Raising a lower bound a few Pauli strings at a time: 4 electrons in 4 orbitals of formaldehyde beside borane, 2.70 Å apart

Formaldehyde beside borane, stacked in parallel 2.70 Å apart (atoms 1 to 4 are the first one's). Bond lengths in Å: C–O 1.19. We keep 4 electrons in 4 localized RHF/cc-pVDZ orbitals, and freeze the other 20. Filled in the mean field: 1 = sp(O), 2 = π(C–O). Empty: 3 = p(B), 4 = π*(C–O).

Let a_p and b_p remove an up and a down electron from orbital p, and E_pq = a_p†a_q + b_p†b_q. Then H = Σ h_pq E_pq + ½ Σ (pq|rs) (E_pq E_rs − δ_qr E_ps) is defined by these rounded integrals, with h_pq = h_qp and (pq|rs) = (qp|rs) = (rs|pq). Any others are set to zero. That can drop small repulsion integrals. With that and the rounding, this H is only a model of the active space. Energies are in millihartree.
h11 = −2839, h22 = −2219, h33 = −670, h44 = −1637, h12 = −1, h13 = −40, h14 = −4, h23 = −137, h24 = 444, h34 = 100
(11|11) = 889, (11|22) = 576, (11|33) = 198, (11|44) = 493, (22|22) = 578, (22|33) = 216, (22|44) = 530, (33|33) = 488, (33|44) = 209, (44|44) = 565
(12|12) = 60, (14|14) = 52, (23|23) = 11, (24|24) = 156, (34|34) = 5
(11|13) = 21, (11|23) = 50, (11|24) = −204, (11|34) = −33, (22|13) = 9, (22|23) = 45, (22|24) = −90, (22|34) = −16, (33|12) = 13, (33|14) = −14, (33|23) = −29, (44|13) = 7, (44|23) = 41
(12|13) = 9, (12|14) = −54, (13|14) = −8, (13|24) = −7, (23|24) = −14, (24|34) = 24

Number the spin orbitals so that c_p = a_p and c_(p+4) = b_p. The Jordan–Wigner transformation gives each a qubit, with c_j = Z_1⋯Z_(j−1)(X_j + iY_j)/2, so that its occupation is (1 − Z_j)/2. Then H is the average of this sum and its image under the exchange of up and down, j ↔ j + 4:
−4655 + 1183.5 Z1 + 721.5 Z2 − 189 Z3 + 229 Z4 + 12 Y1Y2 + 12 X1X2 − 54.5 Y2Y3 − 54.5 X2X3 + 62 Y3Y4 + 62 X3X4 + 258 Z1Z2 + 99 Z1Z3 + 220.5 Z1Z4 + 222.25 Z1Z5 + 288 Z1Z6 + 99 Z1Z7 + 246.5 Z1Z8 − 4.5 Y1Y3 − 4.5 X1X3 + 102.5 Z2Z3 + 187 Z2Z4 + 144.5 Z2Z6 + 108 Z2Z7 + 265 Z2Z8 + 102 Z3Z4 + 122 Z3Z7 + 104.5 Z3Z8 + 141.25 Z4Z8 − 13.5 Y1Z2Y3 − 13.5 X1Z2X3 + 222 Y2Z3Y4 + 222 X2Z3X4 − 20.5 Z1Y2Y3 − 20.5 Z1X2X3 + 12.5 Z1Y3Y4 + 12.5 Z1X3X4 − 25 Z1Y6Y7 − 25 Z1X6X7 + 16.5 Z1Y7Y8 + 16.5 Z1X7X8 − 6.5 Y1Y2Z3 − 6.5 Y1Y2Z7 + 7 Y1Z2Y4 − 6.5 X1X2Z3 − 6.5 X1X2Z7 + 7 X1Z2X4 + Z2Y3Y4 + Z2X3X4 − 22.5 Y2Y3Z6 − 22.5 X2X3Z6 + 8 Z2Y7Y8 + 8 Z2X7X8 − 8.5 Y2Y3Z4 + 14.5 Y2Y3Z7 − 20.5 Y2Y3Z8 − 8.5 X2X3Z4 + 14.5 X2X3Z7 − 20.5 X2X3Z8 − 18 Y1Z2Z3Y4 − 18 X1Z2Z3X4 + 75 Z1Y2Z3Y4 + 75 Z1X2Z3X4 − 10.5 Y1Z2Y3Z5 − 10.5 X1Z2X3Z5 + 102 Z1Y6Z7Y8 + 102 Z1X6Z7X8 − 3.5 Y1X2X3Y4 + 3.5 Y1Y2X3X4 + 15 Y1Y2Y5Y6 + 30 Y1Y2X5X6 − 3.5 Y1Z2Y3Z4 − 4.5 Y1Z2Y3Z6 − 3.5 Y1Z2Y3Z8 + 3.5 X1X2Y3Y4 + 15 X1X2X5X6 − 3.5 X1Y2Y3X4 − 3.5 X1Z2X3Z4 − 4.5 X1Z2X3Z6 − 3.5 X1Z2X3Z8 + 45 Y2Z3Y4Z6 + 45 X2Z3X4Z6 + 2.75 Y2Y3Y6Y7 + 5.5 Y2Y3X6X7 + 2.75 X2X3X6X7 + 1.25 Y3Y4Y7Y8 + 2.5 Y3Y4X7X8 + 1.25 X3X4X7X8 + 4.5 Y1Z2Y3Y5Y6 + 4.5 X1Z2X3Y5Y6 + 4.5 Y1Z2Y3X5X6 + 7 Y1Z2Z3Y4Z7 + 4.5 X1Z2X3X5X6 + 7 X1Z2Z3X4Z7 − 7 Y2Z3Y4Y6Y7 − 7 X2Z3X4Y6Y7 − 7 Y2Z3Y4X6X7 + 12 Y2Z3Y4Y7Y8 + 12 Y2Z3Y4X7X8 − 7 X2Z3X4X6X7 + 12 X2Z3X4Y7Y8 + 12 X2Z3X4X7X8 − 27 Y1Z2Z3Y4Y5Y6 − 27 X1Z2Z3X4Y5Y6 − 3.5 Y1Z2Y3Y6Z7Y8 − 3.5 Y1Z2Y3X6Z7X8 − 27 Y1Z2Z3Y4X5X6 − 27 X1Z2Z3X4X5X6 − 3.5 X1Z2X3Y6Z7Y8 − 3.5 X1Z2X3X6Z7X8 + 39 Y2Z3Y4Y6Z7Y8 + 78 Y2Z3Y4X6Z7X8 + 39 X2Z3X4X6Z7X8 − 4 Y1Z2Z3Y4Y5Z6Y7 − 4 X1Z2Z3X4Y5Z6Y7 − 4 Y1Z2Z3Y4X5Z6X7 − 4 X1Z2Z3X4X5Z6X7 + 13 Y1Z2Z3Y4Y5Z6Z7Y8 + 26 Y1Z2Z3Y4X5Z6Z7X8 + 13 X1Z2Z3X4X5Z6Z7X8

E₀ is the lowest energy of this finite-basis H for N↑ = 2 up and N↓ = 2 down electrons. ⟨H⟩ is linear in the moments, the expectation values of Pauli strings. As H is real, we can take the state to be real. Then strings with an odd number of Y's have moment zero, and so do those that change N↑ by an odd number. We also average the state over the exchange, so that images have the same moment. Minimizing ⟨H⟩ over all values of the moments that meet a chosen set of necessary conditions is a semidefinite program, and gives a lower bound (the moment or sum-of-squares hierarchy, or bootstrap).

The conditions that we impose are:
- Box bounds: every moment is within ±1.
- The square O†O has ⟨O†O⟩ ≥ 0 for every real combination O of the operators in a chosen basis, so that their moment matrix ⟨A†B⟩ is positive semidefinite. The basis can hold 1 and any string that is quadratic in the fermions: a single Z, or X or Y on each of two qubits with Z's between them, times i if it has one Y. The matrix has two blocks: mixed, for those that change N↑ by one, and same-spin, for the others. A moment enters the program when it first appears in H or in a condition, so a larger basis can bring new unknowns. So we test a candidate on the known part of its matrix, leaving out the operators whose products with it are new moments.
- Sum rules: ⟨(2N↑ − 4)P⟩ = ⟨(2N↓ − 4)P⟩ = 0 for every operator P that the basis can hold, where 2N↑ = 4 − Z1 − Z2 − Z3 − Z4 and 2N↓ = 4 − Z5 − Z6 − Z7 − Z8.

This H is small enough to diagonalize, so we do that first. To make a trial state, we take the main kets of the exact lowest state, and optimize and round their amplitudes. This trial state, which we don't normalize, gives an upper bound. Its kets give the qubits in order, with Z = 1 on 0 and Z = −1 on 1.
ψ = 200|11001100⟩ − 37|10011001⟩ + 6|10011100⟩ + 6|11001001⟩ + 5|10011010⟩ + 5|10101001⟩ − 5|01010101⟩ − |10101010⟩ − |10010110⟩ + |01010110⟩ − |01101001⟩ + |01100101⟩
Its energy is U ≈ −6496.338, and its correlation energy, counted from its first ket, is 31. By the gap we mean U minus the lower bound, and by a gain or loss a rise or fall of the lower bound. We also use E₀ to judge our progress and decide when to stop.

We start with these operators in the basis:
Block same-spin: 1, Z1, Z2, Z3, Z4, Z5, Z6, Z7, Z8
The bound is then −8461.

At each step we look for single operators or small groups that would rule out the current minimizer, and shortlist them, mainly by cheap estimates that use ψ. We try each candidate by solving again, and keep the one that raises the bound most per operator. Those that we show or work through are picked afterwards: the winner, and a sample that favours large gains and violations. Choices are made before rounding, and ties or very near ties are broken arbitrarily. Gains, losses and computed bounds follow from the rounded gaps, so a very small gain or loss shows as zero. Moments, matrix entries, weights and other diagnostics are each rounded from unrounded values, so they can disagree in the last digits, or show as zero when small. Numbers are computed in floating point unless they are called proved. Proved bounds are rounded outwards, and the windows between them come from the printed numbers, as do percentages. By the minimizer we mean the optimal moments, taken near their analytic centre if they aren't unique.

The dual solution is a certificate: it writes ⟨H⟩ as the bound plus nonnegative terms, such as weighted squares. A term's slack is its value in ψ, so the slacks add up to the gap and show where the bound, or ψ, falls short. In a tight certificate, an operator's square can therefore have a large weight only if the operator nearly annihilates ψ. A certificate's split into squares isn't unique, so squares that we quote in different places can come from different splits.

Step 1. The gap is 1965. We try 31 candidates, and show 10.
Terms with most slack, taking at most one from each block: 222(1 + ⟨Y2Z3Y4⟩) has 232; 222(1 + ⟨X2Z3X4⟩) has 232; 74(1 + ⟨Z1Y6Z7Y8⟩) has 71.
(a) The minimizer has ⟨Y2Z3Y4⟩ = −1 (0.05 in ψ; coefficient 222 in ⟨H⟩, counting every term with this moment), ⟨X2Z3X4⟩ = −1 (0.05 in ψ; coefficient 222 in ⟨H⟩) and ⟨Y2Z3Y4X6Z7X8⟩ = −1 (−0.35 in ψ; coefficient 78 in ⟨H⟩). For O = Y2Z3Z4Z5Y6 − iY2Z3Z4Z5Z6Z7X8 − iX4Z5Y6,
⟨O†O⟩ = 3 + 2⟨X2Z3X4⟩ + 2⟨Y2Z3Y4⟩ + 2⟨Y2Z3Y4X6Z7X8⟩ = 3.00 − 2.00 − 2.00 − 2.00 = −3.00, against 2.5 in ψ.
Adding Y2Z3Z4Z5Y6, iY2Z3Z4Z5Z6Z7X8 and iX4Z5Y6 would constrain ⟨Y2Z3Y4⟩, ⟨X2Z3X4⟩ and ⟨Y2Z3Y4X6Z7X8⟩, whose box-bound terms have slack 232 + 232 + 50 = 514. They gain 156.
(b) The minimizer has ⟨Z1X7X8⟩ = −1 (0.01 in ψ; coefficient 16.5 in ⟨H⟩), ⟨X3X4⟩ = −1 (−0.01 in ψ; coefficient 62 in ⟨H⟩) and ⟨Z1⟩ = −1. For O = Z1 + X7X8 + 1,
⟨O†O⟩ = 3 + 2⟨Z1X7X8⟩ + 2⟨Z1⟩ + 2⟨X3X4⟩ = 3.00 − 2.00 − 2.00 − 2.00 = −3.00, against 1.0 in ψ.
Adding X7X8 would constrain ⟨X3X4⟩, ⟨Z1X7X8⟩, ⟨Z1X3X4⟩, ⟨Z2X3X4⟩ and 3 more, whose box-bound terms have slack 61 + 12 + 6 + 6 + 13 = 98. It gains 156.
Gains from other candidates: Y2Y3 → 158; Y2Z3Y4 → 583; Y2Z3Y4 and X6Z7X8 → 878; X2Z3X4 → 583; Y6Z7Y8 → 583; X6Z7X8 → 583; Y7Y8 → 156; iX7Y8 → 115.
We keep Y2Z3Y4.

Step 2. The gap is 1382. We try 30 candidates, and show 12.
Terms with most slack: the square of Y2Z3Y4 + 0.71 Z2 + 0.61 Z5 + 2.82 + … with weight 76 has 120; 74(1 + ⟨Z1X6Z7X8⟩) has 71.
(a) The minimizer has ⟨Z1X6Z7X8⟩ = −1 (−0.05 in ψ; coefficient 102 in ⟨H⟩), ⟨X2Z3X4⟩ = −0.51 (0.05 in ψ; coefficient 222 in ⟨H⟩) and ⟨Z1⟩ = −1.00. For O = Z1 + 0.8 X6Z7X8 + 0.8,
⟨O†O⟩ = 2.28 + 1.6⟨Z1X6Z7X8⟩ + 1.6⟨Z1⟩ + 1.28⟨X2Z3X4⟩ = 2.28 − 1.60 − 1.60 − 0.65 = −1.57, against 0.67 in ψ.
Adding X6Z7X8 would constrain ⟨Z1X6Z7X8⟩, ⟨Y2Z3Y4X6Z7X8⟩, ⟨Z1X2Z3X4⟩, ⟨X2X4⟩ and 3 more, whose box-bound terms have slack 71 + 50 + 36 + 36 + 68 = 261. It gains 295.
(b) The minimizer has ⟨Z2X3X4⟩ = 1 (−0.01 in ψ; coefficient 1 in ⟨H⟩), ⟨Z2X7X8⟩ = −1 (−0.01 in ψ; coefficient 8 in ⟨H⟩) and ⟨Z2Z6⟩ = 1. For O = Z2 − Z6 + X7X8,
⟨O†O⟩ = 3 − 2⟨Z2Z6⟩ + 2⟨Z2X7X8⟩ − 2⟨Z2X3X4⟩ = 3.00 − 2.00 − 2.00 − 2.00 = −3.00, against 1.0 in ψ.
Adding X7X8 would constrain ⟨X3X4⟩, ⟨Y2Z3Y4X7X8⟩, ⟨Z1X7X8⟩, ⟨Z1X3X4⟩ and 4 more, whose box-bound terms have slack 61 + 12 + 12 + 6 + 19 = 110. It gains 155.
Gains from other candidates: Y1Z2Y3 → 43; Y2Y3 → 158; X2X3 and X3X4 → 339; X2Z3X4 → 251; X3X4 → 156; X5Z6X7 → 43; Y6Z7Y8 → 49; Y7Y8 → 155; Y7Y8 and X7X8 → 220; Y1Z2Z3Z4Z5Z6Y7, iY1Z2Z3Z4Z5Z6Z7X8 and iX1Z2Z3Z4Z5Z6Y7 → 33.
We keep X6Z7X8. The new certificate has X6Z7X8 in the square of Z1 + 0.83 X6Z7X8 + 0.76 Y2Z3Y4 + 2.18 + …, with weight 61, and its cross terms with X6Z7X8 supply all of the coefficient 222 of ⟨X2Z3X4⟩ in ⟨H⟩.

Step 3. The gap is 1087. We try 30 candidates, and show 12.
(a) The minimizer has ⟨Z1X3X4⟩ = −1 (0.01 in ψ; coefficient 12.5 in ⟨H⟩), ⟨Z2X3X4⟩ = 1 (−0.01 in ψ; coefficient 1 in ⟨H⟩) and ⟨Z1Z2⟩ = 1.00. For O = Z1 − Z2 + X3X4,
⟨O†O⟩ = 3 − 2⟨Z1Z2⟩ + 2⟨Z1X3X4⟩ − 2⟨Z2X3X4⟩ = 3.00 − 2.00 − 2.00 − 2.00 = −3.00, against 1.2 in ψ.
Adding X3X4 would constrain ⟨X3X4⟩, ⟨X2Z3X4X7X8⟩, ⟨Z1X7X8⟩, ⟨Y2Y3Z4⟩ and 5 more, whose box-bound terms have slack 61 + 12 + 12 + 6 + 24 = 115. It gains 171.
(b) The minimizer has ⟨Y3Y4⟩ = −1 (−0.01 in ψ; coefficient 62 in ⟨H⟩), ⟨X3X4⟩ = −1 (−0.01 in ψ; coefficient 62 in ⟨H⟩) and ⟨Z3Z4⟩ = 1.00. For O = Z3 − iX3Y4 − Z4,
⟨O†O⟩ = 3 + 2⟨Y3Y4⟩ − 2⟨Z3Z4⟩ + 2⟨X3X4⟩ = 3.00 − 2.00 − 2.00 − 2.00 = −3.00, against 1.1 in ψ.
Adding iX3Y4 would constrain ⟨Y3Y4⟩, ⟨X3X4⟩ and ⟨Y2Y3⟩, whose box-bound terms have slack 61 + 61 + 54 = 176. It gains 175.
Gains from other candidates: Y1Z2Y3 → 46; iY2X3 → 164; Y3Y4 → 167; iY5Z6Z7X8 → 55; Y6Y7 → 173; X6X7 → 164; X6X7, Y7Y8 and X7X8 → 383; iY7X8 → 175; Y7Y8 → 171; iY1Z2Z3Z4Z5Z6X7, Y1Z2Z3Z4Z5Z6Z7Y8 and iX1Z2Z3Z4Z5Z6Z7Y8 → 33.
We keep iX3Y4. The new certificate has iX3Y4 in the square of Z4 + 0.89 Z1 + 0.81 iX3Y4 + 1.57 + …, with weight 77.

Step 4. The gap is 912. We try 30 candidates, and show 10.
(a) The minimizer has ⟨Y2Y3Z6⟩ = 1 (0.00 in ψ; coefficient −22.5 in ⟨H⟩), ⟨Y2Y3⟩ = 0.81 (0.00 in ψ; coefficient −54.5 in ⟨H⟩) and ⟨Z2⟩ = −1.00. For O = Z2 − 0.9 Y6Y7 + 0.9,
⟨O†O⟩ = 2.62 − 1.8⟨Y2Y3Z6⟩ + 1.8⟨Z2⟩ − 1.62⟨Y2Y3⟩ = 2.62 − 1.80 − 1.80 − 1.31 = −2.29, against 0.94 in ψ.
Adding Y6Y7 would constrain ⟨Y2Y3Z7⟩, ⟨Y2Z3Y4Y6Y7⟩, ⟨Z1Y2Y3⟩, ⟨Y2Y3Z4⟩ and 3 more, whose box-bound terms have slack 36 + 7 + 6 + 6 + 11 = 66. It gains 113.
(b) The minimizer has ⟨Y1Y2X5X6⟩ = −1 (0.01 in ψ; coefficient 30 in ⟨H⟩). For O = iY1Z2Z3Z4Z5X6 + 0.7 Y1Z2Z3Z4Z5Y6 + 0.7 iX2Z3Z4Y5,
⟨O†O⟩ = 1.98 + 1.4⟨Z2⟩ + 1.4⟨Y1Y2X5X6⟩ = 1.98 − 1.40 − 1.40 = −0.82, against 0.69 in ψ.
Adding iY1Z2Z3Z4Z5X6, Y1Z2Z3Z4Z5Y6 and iX2Z3Z4Y5 would constrain ⟨Y1Y2X5X6⟩, whose box-bound term has slack 30. They gain 25.
Gains from other candidates: Y1Z2Y3 → 53; iX1Z2Z3Y4 → 56; Y2Y3 → 105; Y3Y4 → 85; X3X4 → 75; Y5Z6Y7 → 45; X6X7 → 104; iX6Y7 → 36.
We keep Y6Y7. The new certificate has Y6Y7 in the square of Z6 + 0.99 Z1 − 0.23 Y6Y7 + 2.28 + …, with weight 88.

Step 5. The gap is 799. We try 30 candidates, and show 7.
Terms with most slack: the square of Z5 + 0.96 Z1 + 0.94 X6Z7X8 + 2.98 + … with weight 48 has 63; 36(1 + ⟨X2X3Z7⟩) has 36; 30(1 + ⟨Y1Y2X5X6⟩) has 30.
(a) The minimizer has ⟨Y1Z2Y3Z5⟩ = 1 (0.00 in ψ; coefficient −10.5 in ⟨H⟩), ⟨Y1Z2Y3⟩ = 1 (0.00 in ψ; coefficient −13.5 in ⟨H⟩) and ⟨Z1⟩ = −0.98. For O = Y1Z2Y3 − Z5 − 1,
⟨O†O⟩ = 3 − 2⟨Y1Z2Y3Z5⟩ − 2⟨Y1Z2Y3⟩ + 2⟨Z1⟩ = 3.00 − 2.00 − 2.00 − 1.96 = −2.96, against 1.0 in ψ.
Adding Y1Z2Y3 would bring in the new moment ⟨Y1Z2Y3Y6Y7⟩, and constrain ⟨Y1Z2Z3Y4⟩, ⟨Y1Z2Y3⟩, ⟨Y1Z2Y3Z5⟩, ⟨Y1Z2Y3Z7⟩ and 2 more, whose box-bound terms have slack 18 + 13 + 6 + 4 + 7 = 48. It gains 53.
(b) The minimizer has ⟨Z2Y3Y4⟩ = 1 (−0.01 in ψ; coefficient 1 in ⟨H⟩), ⟨X2Z3X4X6X7⟩ = 1 (0.05 in ψ; coefficient −7 in ⟨H⟩) and ⟨Y2Z3Y4X6Z7X8⟩ = −0.95 (−0.35 in ψ; coefficient 78 in ⟨H⟩). For O = Y2Z3Y4 − X2X3 + X6Z7X8,
⟨O†O⟩ = 3 − 2⟨Z2Y3Y4⟩ + 2⟨Y2Z3Y4X6Z7X8⟩ − 2⟨X2Z3X4X6X7⟩ = 3.00 − 2.00 − 1.90 − 2.00 = −2.90, against 2.2 in ψ.
Adding X2X3 would constrain ⟨X2X3Z7⟩, ⟨X2Z3X4X6X7⟩, ⟨Z1X2X3⟩, ⟨X2X3Z4⟩ and 5 more, whose box-bound terms have slack 36 + 7 + 6 + 6 + 17 = 72. It gains 70.
Gains from other candidates: iY2Z3X4 → 62; iX5Y6 → 50; X5Z6X7 → 46; X6X7 → 60; iY1Z2Z3Z4Z5X6, X2Z3Z4X5 and iX2Z3Z4Y5 → 24.
We keep X2X3. The new certificate has X2X3 in the square of Z5 + 0.94 Z6 − 0.37 X2X3 + 1.23 + …, with weight 53, and its cross terms with X2X3 supply −48 of the coefficient −54.5 of ⟨X2X3⟩ in ⟨H⟩.

Step 6. The gap is 729. We try 31 candidates, and show 9.
(a) The minimizer has ⟨X1Z2X3Z5⟩ = 1 (0.00 in ψ; coefficient −10.5 in ⟨H⟩), ⟨X1Z2X3⟩ = 1 (0.00 in ψ; coefficient −13.5 in ⟨H⟩) and ⟨Z1⟩ = −0.99. For O = Z1 − X5Z6X7 + 1,
⟨O†O⟩ = 3 − 2⟨X1Z2X3Z5⟩ + 2⟨Z1⟩ − 2⟨X1Z2X3⟩ = 3.00 − 2.00 − 1.98 − 2.00 = −2.98, against 1.0 in ψ.
Adding X5Z6X7 would bring in the new moment ⟨X1Z2X3X6X7⟩, and constrain ⟨X1Z2X3⟩, ⟨X1Z2X3Z5⟩, ⟨X1Z2X3Z7⟩, ⟨X1Y2Y3X4⟩ and 2 more, whose box-bound terms have slack 13 + 6 + 4 + 4 + 7 = 34. It gains 47.
(b) The minimizer has ⟨Y2Z3Y4X6Z7X8⟩ = −0.96 (−0.35 in ψ; coefficient 78 in ⟨H⟩) and ⟨Z4⟩ = 0.98. For O = Y2Z3Y4 − 0.7 iY2Z3X4 + 0.7 X6Z7X8,
⟨O†O⟩ = 1.98 − 1.4⟨Z4⟩ + 1.4⟨Y2Z3Y4X6Z7X8⟩ = 1.98 − 1.37 − 1.34 = −0.73, against 0.18 in ψ.
Adding iY2Z3X4 gains 59.
Gains from other candidates: Y1Z2Y3 → 58; Y1Z2Z3Y4 → 57; X1X2 → 37; iX2Z3Y4 → 58; Y5Y6 → 37; Y7Y8 → 46; Y1Z2Z3Z4Y5, iX1Z2Z3Z4Y5 and X2Z3Z4Z5X6 → 25.
We keep iY2Z3X4. To see why iY2Z3X4 and Y2Z3Y4 go together, note that iY2Z3X4|11001100⟩ = Y2Z3Y4|11001100⟩. So this ket of ψ is annihilated by iY2Z3X4 − Y2Z3Y4. Its square averages to 0.14 in ψ, against 1.0 for iY2Z3X4 alone. The new certificate has iY2Z3X4 in the square of Y2Z3Y4 − 0.97 iY2Z3X4 + 0.61 Z5 + 1.75 + …, with weight 94.

Step 7. The gap is 670. We try 30 candidates, and show 13.
(a) The minimizer has ⟨Z1X7X8⟩ = −1 (0.01 in ψ; coefficient 16.5 in ⟨H⟩), ⟨Z2X3X4⟩ = 0.75 (−0.01 in ψ; coefficient 1 in ⟨H⟩) and ⟨Z1Z6⟩ = 0.98. For O = Z5 − 0.9 Z2 + 0.9 X3X4,
⟨O†O⟩ = 2.62 − 1.8⟨Z1Z6⟩ + 1.8⟨Z1X7X8⟩ − 1.62⟨Z2X3X4⟩ = 2.62 − 1.76 − 1.80 − 1.22 = −2.16, against 1.0 in ψ.
Adding X3X4 would bring in the new moment ⟨Y2Y3X7X8⟩, and constrain ⟨X2Z3X4X7X8⟩, ⟨Z1X7X8⟩, ⟨X3X4Z7⟩, ⟨X3X4Z8⟩ and ⟨Z2X7X8⟩, whose box-bound terms have slack 12 + 12 + 5 + 5 + 3 = 37. It gains 54.
(b) The minimizer has ⟨X1X2Z7⟩ = 1 (0.00 in ψ; coefficient −6.5 in ⟨H⟩), ⟨X1X2Z4⟩ = −1 (0.00 in ψ; coefficient 0 in ⟨H⟩) and ⟨Z3Z8⟩ = 0.96. For O = X1X2 + Z4 − Z7,
⟨O†O⟩ = 3 + 2⟨X1X2Z4⟩ − 2⟨X1X2Z7⟩ − 2⟨Z3Z8⟩ = 3.00 − 2.00 − 2.00 − 1.92 = −2.92, against 1.1 in ψ.
Adding X1X2 would bring in the new moments ⟨X1X2Y6Y7⟩ and ⟨X1X2X6Z7X8⟩, and constrain ⟨X1Z2Z3X4⟩, ⟨X1X2⟩, ⟨X1X2Z7⟩, ⟨X1X2Z3⟩ and ⟨X1X2Z4⟩, whose box-bound terms have slack 18 + 12 + 7 + 3 + 3 = 43. It gains 65.
Gains from other candidates: Y1Z2Y3 → 60; Y1Z2Z3Y4 → 58; X1Z2Z3X4 → 55; X1Z2Z3X4, Y5Y6 and Y5Z6Z7Y8 → 125; Y3Y4 → 52; iY5X6 → 32; iY5Z6Z7X8 → 40; iX5Y6 → 31; X5Z6X7 → 46; iX5Z6Y7 → 35; iY1Z2Z3Z4X5, Y1Z2Z3Z4Y5 and X2Z3Z4Z5X6 → 21.
We keep X1X2.

Step 8. The gap is 605. We try 30 candidates.
The off-diagonal moments that lower the minimizer's energy most, relative to ψ, are ⟨Y1Y2X5X6⟩ = −1 (0.01 in ψ; coefficient 30 in ⟨H⟩), ⟨Y1Z2Z3Y4Y5Y6⟩ = 1 (0.00 in ψ; coefficient −27 in ⟨H⟩), ⟨X1Z2Z3X4Y5Y6⟩ = 1 (0.00 in ψ; coefficient −27 in ⟨H⟩) and ⟨Y1Z2Z3Y4X5X6⟩ = 1 (0.00 in ψ; coefficient −27 in ⟨H⟩).
As a check, we then solve for each operator not yet in block same-spin, with these gains: iY1X2 → 8; Y1Y2 → 21; iY1Z2X3 → 29; Y1Z2Y3 → 49; iY1Z2Z3X4 → 7; Y1Z2Z3Y4 → 30; iX1Y2 → 24; X1Z2X3 → 44; iX1Z2Y3 → 26; X1Z2Z3X4 → 23; iX1Z2Z3Y4 → 6; iY2X3 → 29; Y2Y3 → 15; iX2Y3 → 16; X2Z3X4 → 48; iX2Z3Y4 → 8; iY3X4 → 15; Y3Y4 → 57; X3X4 → 55; iY5X6 → 8; Y5Y6 → 18; iY5Z6X7 → 25; Y5Z6Y7 → 45; iY5Z6Z7X8 → 3; Y5Z6Z7Y8 → 24; X5X6 → 4; iX5Y6 → 1; X5Z6X7 → 44; iX5Z6Y7 → 25; X5Z6Z7X8 → 21; iX5Z6Z7Y8 → 3; iY6X7 → 10; iY6Z7X8 → 11; Y6Z7Y8 → 35; X6X7 → 12; iX6Y7 → 7; iX6Z7Y8 → 16; iY7X8 → 3; Y7Y8 → 46; X7X8 → 47; iX7Y8 → 3.
The best of these is also the best of our candidates. We keep Y3Y4. Note that Y3Y4|11001100⟩ = iX3Y4|11001100⟩. So this ket of ψ is annihilated by Y3Y4 − iX3Y4. Its square averages to 0.003 in ψ, against 1.0 for Y3Y4 alone. The new certificate has Y3Y4 in the square of iX3Y4 − 0.97 Y3Y4 + 0.94 Z4 − 0.22 Z5 + …, with weight 38, and its cross terms with Y3Y4 supply all of the coefficient 16.5 of ⟨Z1Y7Y8⟩ in ⟨H⟩.

Step 9. The gap is 548. We try 30 candidates, and show 10.
Terms with most slack: 30(1 + ⟨Y1Y2X5X6⟩) has 30; 27(1 − ⟨Y1Z2Z3Y4Y5Y6⟩) has 27.
(a) The minimizer has ⟨Y1Z2Y3Z5⟩ = 1 (0.00 in ψ; coefficient −10.5 in ⟨H⟩), ⟨Y1Z2Y3⟩ = 1 (0.00 in ψ; coefficient −13.5 in ⟨H⟩) and ⟨Z1⟩ = −0.97. For O = Y1Z2Y3 − Z5 − 1,
⟨O†O⟩ = 3 − 2⟨Y1Z2Y3Z5⟩ − 2⟨Y1Z2Y3⟩ + 2⟨Z1⟩ = 3.00 − 2.00 − 2.00 − 1.94 = −2.94, against 1.0 in ψ.
Adding Y1Z2Y3 would bring in the new moment ⟨Y1Z2Y3Y6Y7⟩, and constrain ⟨Y1Z2Y3⟩, ⟨Y1Z2Y3Z5⟩, ⟨Y1Z2Y3Z7⟩, ⟨Y1X2X3Y4⟩ and 3 more, whose box-bound terms have slack 13 + 6 + 4 + 4 + 10 = 37. It gains 58.
(b) For O = Z1 − Y5Z6Y7 + 1,
⟨O†O⟩ = 3 − 2⟨Y1Z2Y3Z5⟩ + 2⟨Z1⟩ − 2⟨Y1Z2Y3⟩ = 3.00 − 2.00 − 1.94 − 2.00 = −2.94, against 1.0 in ψ.
Adding Y5Z6Y7 would bring in the new moments ⟨Y1Z2Y3X6X7⟩ and ⟨Y1Z2Y3Y7Y8⟩, and constrain ⟨Y1Z2Y3⟩, ⟨Y1Z2Y3Z5⟩, ⟨Y1Z2Y3X5X6⟩, ⟨Y1Z2Y3Z7⟩ and 2 more, whose box-bound terms have slack 13 + 6 + 4 + 4 + 7 = 34. It gains 45.
Gains from other candidates: X1Z2X3 → 41; X1Z2Z3X4 → 21; iX1Z2Z3Y4 → 30; X2Z3X4 → 48; X2Z3X4, Y5Z6Y7 and X5Z6X7 → 121; X5Z6X7 → 44; Y6Z7Y8 → 48; iX1Z2Z3Z4Z5Y6, iY2Z3Z4X5 and Y2Z3Z4Y5 → 21.
We keep Y1Z2Y3.

In tables, O combines the new operators, and perhaps some already in the basis, so that its square has a negative average at the minimizer.

Steps 10 to 29, showing only what we keep:
step | gap | add | O | ⟨O†O⟩ | in ψ | gain
10 | 490 | X2Z3X4 | X2Z3X4 + 0.8 X6Z7X8 − 0.7 Y6Y7 − 0.6 Y1Z2Y3 | −2.8 | 1.9 | 52
11 | 438 | X7X8 | X7X8 + 0.9 Z1 − 0.8 Z6 + 0.6 Y3Y4 | −2.5 | 1.5 | 52
12 | 386 | Y6Z7Y8 | Y6Z7Y8 − 0.7 Y1Z2Y3 + 0.7 Y3Y4 + 0.5 Y2Z3Y4 | −1.9 | 1.9 | 45
13 | 341 | X1Z2Z3X4, Y5Y6, X5X6 | Y5Y6 + X5X6 + 0.8 Y1Z2Y3 − 0.8 X1Z2Z3X4 | −4.9 | 1.4 | 106
14 | 234.7 | Y1Z2Z3Y4 | Y1Z2Z3Y4 − 0.9 Y5Y6 − 0.9 X5X6 | −2.3 | 1.1 | 46.7
15 | 188.0 | Y1Y2 | Y5Y6 + 0.9 Y1Y2 + 0.9 X1X2 | −2.2 | 1.1 | 30.4
16 | 157.6 | X5Z6X7 | X5Z6X7 + 0.8 Y1Y2 + 0.8 X1X2 + 0.5 Z3 | −2.7 | 1.3 | 31.9
17 | 125.7 | Y5Z6Z7Y8 | Y5Z6Z7Y8 − 0.7 Y1Z2Y3 + 0.7 X1Z2Z3X4 | −0.85 | 1.9 | 30.5
18 | 95.2 | iY1Z2Z3X4 | X1Z2Z3X4 − 0.8 iY1Z2Z3X4 + 0.6 Y5Z6Z7Y8 | −0.49 | 0.34 | 35.5
19 | 59.7 | X5Z6Z7X8 | X1Z2Z3X4 + X5Z6Z7X8 − 0.6 Y1Z2Y3 − 0.6 iY1Z2Z3X4 | −1.6 | 1.4 | 13.4
20 | 46.3 | iX2Y3 | X2X3 + 0.8 iX2Y3 + 0.6 Y6Y7 | −0.40 | 0.39 | 11.1
21 | 35.2 | iX1Z2Y3 | Y1Z2Y3 + 0.8 iX1Z2Y3 − 0.6 X5Z6Z7X8 | −0.56 | 0.39 | 5.0
22 | 30.2 | Y2Y3 | Y2Y3 + 0.8 Y6Y7 − 0.7 X2X3 | −0.80 | 0.82 | 4.3
23 | 25.85 | Y7Y8 | Y3Y4 − 0.7 iX3Y4 + 0.7 Y7Y8 | −0.80 | 0.59 | 4.33
24 | 21.52 | iX1Z2Z3Y4 | Y1Z2Z3Y4 + 0.9 iX1Z2Z3Y4 + 0.6 Y5Z6Z7Y8 − 0.4 X5Z6Z7X8 | −0.15 | 0.066 | 2.95
25 | 18.57 | X6X7 | X2X3 + 0.7 iX2Y3 + 0.7 X6X7 | −0.80 | 0.57 | 2.58
26 | 15.99 | X3X4 | X3X4 + 0.8 X7X8 + 0.7 Y3Y4 | −0.88 | 0.84 | 1.37
27 | 14.62 | Y5Z6Y7 | X5Z6X7 − 0.9 Y5Z6Y7 + 0.7 Y1Y2 + 0.6 X1X2 | −0.18 | 0.085 | 0.93
28 | 13.69 | iY2X3 | Y2Y3 − 0.9 iY2X3 + 0.6 Y6Y7 − 0.4 X6X7 | −0.10 | 0.082 | 0.59
29 | 13.10 | iY3X4 | X3X4 + 0.9 iY3X4 + 0.6 X7X8 + 0.4 Y7Y8 | −0.12 | 0.093 | 0.52

Step 30. The gap is 12.58. We try 41 candidates, and show 7.
Gains from some candidates: iY1X2 → 0.11; iY5X6 → 0.07; iY1Z2Z3Z4X5, Y2Z3Z4Z5Y6 and iX2Z3Z4Z5Y6 → 0.00; Y1Z2Z3Z4Z5Y6, iX1Z2Z3Z4Z5Y6 and iY2Z3Z4X5 → 0.00; Y1Z2Z3Z4Z5Y6, iX1Z2Z3Z4Z5Y6 and X2Z3Z4X5 → 0.00; X1Z2Z3Z4X5, iX1Z2Z3Z4Y5 and iY2Z3Z4Z5X6 → 0.00; iX1Z2Z3Z4Y5, iY2Z3Z4Z5X6 and X2Z3Z4Z5X6 → 0.00.
A larger group can help where its members can't. So when progress is slow, we may also add many of a block's operators at once, and repeatedly drop those that the certificate needs least. Of the groups along the way that are small enough for one step (never over 14) and keep over 15% of the gain that the pruning starts with, we take the one that gains most per operator. Blocks that lack fewer than four operators are left out. A dash means that the operators added gain too little to be worth pruning, or that pruning left no such group. In block mixed the pruning starts from only 40 of the missing operators.
block | missing operators | gain from all | group left by pruning | its gain | per operator
same-spin | 17 | 1.70 | iX2Z3Y4, iY5X6, iX5Y6 | 1.35 | 0.45
mixed | 64 | 12.39 | iY1Z2Z3Z4X5, Y1Z2Z3Z4Y5, X1Z2Z3Z4X5, iX1Z2Z3Z4Y5, iY2Z3Z4Z5X6, Y2Z3Z4Z5Y6, X2Z3Z4Z5X6, iX2Z3Z4Z5Y6 | 3.15 | 0.39
We keep iX2Z3Y4, iY5X6 and iX5Y6.

Step 31. The gap is 11.23. We try 15 candidates, and show 5.
Terms with most slack: the square of X2Z3X4 + 0.97 Y2Z3Y4 − 0.92 iY2Z3X4 + 2.33 + … with weight 27 has 4.7.
Gains from some candidates: X1Z2X3 → 0.09; iY5Z6X7 → 0.03; iY5Z6Z7X8 → 0.22; iY6Z7X8 → 0.00; iY7X8 → 0.00.
We again add many operators at once and prune them. In block mixed the pruning starts from only 40 of the missing operators.
block | missing operators | gain from all | group left by pruning | its gain | per operator
same-spin | 14 | 0.35 | – | – | –
mixed | 64 | 11.07 | iY2Z3Z4Z5X6, Y2Z3Z4Z5Y6, X2Z3Z4Z5X6, iX2Z3Z4Z5Y6 | 1.62 | 0.41
We keep iY2Z3Z4Z5X6, Y2Z3Z4Z5Y6, X2Z3Z4Z5X6 and iX2Z3Z4Z5Y6.

At step 28 we also tried adding many operators at once and pruning them, but got no better small group. With 38 operators added, the bound is −6505.95 and the gap is 9.61. We stop here to keep the program small.

Gains from completing one block: same-spin → 0.44; mixed → 9.45.
Putting every allowed operator into the basis would leave a gap of 0.144.

To see which of the first 18 choices still matter, we take each out of the final basis in turn:
operators | gain when added | loss if removed now
Y2Z3Y4 | 583 | 32.9
X6Z7X8 | 295 | 25.0
iX3Y4 | 175 | 0.81
Y6Y7 | 113 | 2.41
X2X3 | 70 | 3.12
iY2Z3X4 | 59 | 0.67
X1X2 | 65 | 24.5
Y3Y4 | 57 | 2.26
Y1Z2Y3 | 58 | 2.75
X2Z3X4 | 52 | 32.9
X7X8 | 52 | 1.59
Y6Z7Y8 | 45 | 25.0
X1Z2Z3X4, Y5Y6, X5X6 | 106 | 95.8
Y1Z2Z3Y4 | 46.7 | 19.31
Y1Y2 | 30.4 | 24.6
X5Z6X7 | 31.9 | 35.1
Y5Z6Z7Y8 | 30.5 | 11.26
iY1Z2Z3X4 | 35.5 | 1.76

The sum-of-squares certificate for the conditions that we chose, rounded to rational numbers and verified in exact arithmetic, proves E₀ ≥ −6505.96. These are some of its main squares:
weight | operator | slack
129 | Z1 + 0.95 Z5 + 0.7 Z6 + 2.03 + … | 0.8
48 | Y1Z2Z3Y4 + 0.99 iX1Z2Z3Y4 + 0.54 X1Z2Z3X4 − 0.53 iY1Z2Z3X4 + … | 2.8
47 | Z4 + 0.82 Z8 + 0.76 Z2 − 0.64 X2Z3X4 + … | 1.6
33 | X1Z2Z3X4 − 0.99 iY1Z2Z3X4 − 0.17 X5X6 − 0.17 Y5Y6 + … | 0.8
22 | Y2Z3Y4 + 0.93 iX2Z3Y4 + 0.6 X2Z3X4 − 0.53 iY2Z3X4 + … | 0.6
13 | X2X3 + 0.93 iX2Y3 + 0.53 iY2Z3X4 − 0.39 X2Z3X4 + … | 0.2
Note that Z1|11001100⟩ = −|11001100⟩. So this ket of ψ is annihilated by Z1 + 1. Its square averages to 0.003 in ψ, against 1.0 for Z1 alone.
Note that Y1Z2Z3Y4|11001100⟩ = −iX1Z2Z3Y4|11001100⟩. So this ket of ψ is annihilated by Y1Z2Z3Y4 + iX1Z2Z3Y4. Its square averages to 0.003 in ψ, against 1.0 for Y1Z2Z3Y4 alone.
Note that Z4|11001100⟩ = −Z2|11001100⟩. So this ket of ψ is annihilated by Z4 + Z2. Its square averages to 0.005 in ψ, against 1.0 for Z4 alone.

With the trial state, we have proved −6505.96 ≤ E₀ ≤ −6496.33, a window of 9.63, or 31% of ψ's correlation energy. Our earlier diagonalization gave E₀ ≈ −6496.48, so the lower bound is off by 9.48 and the upper by 0.15.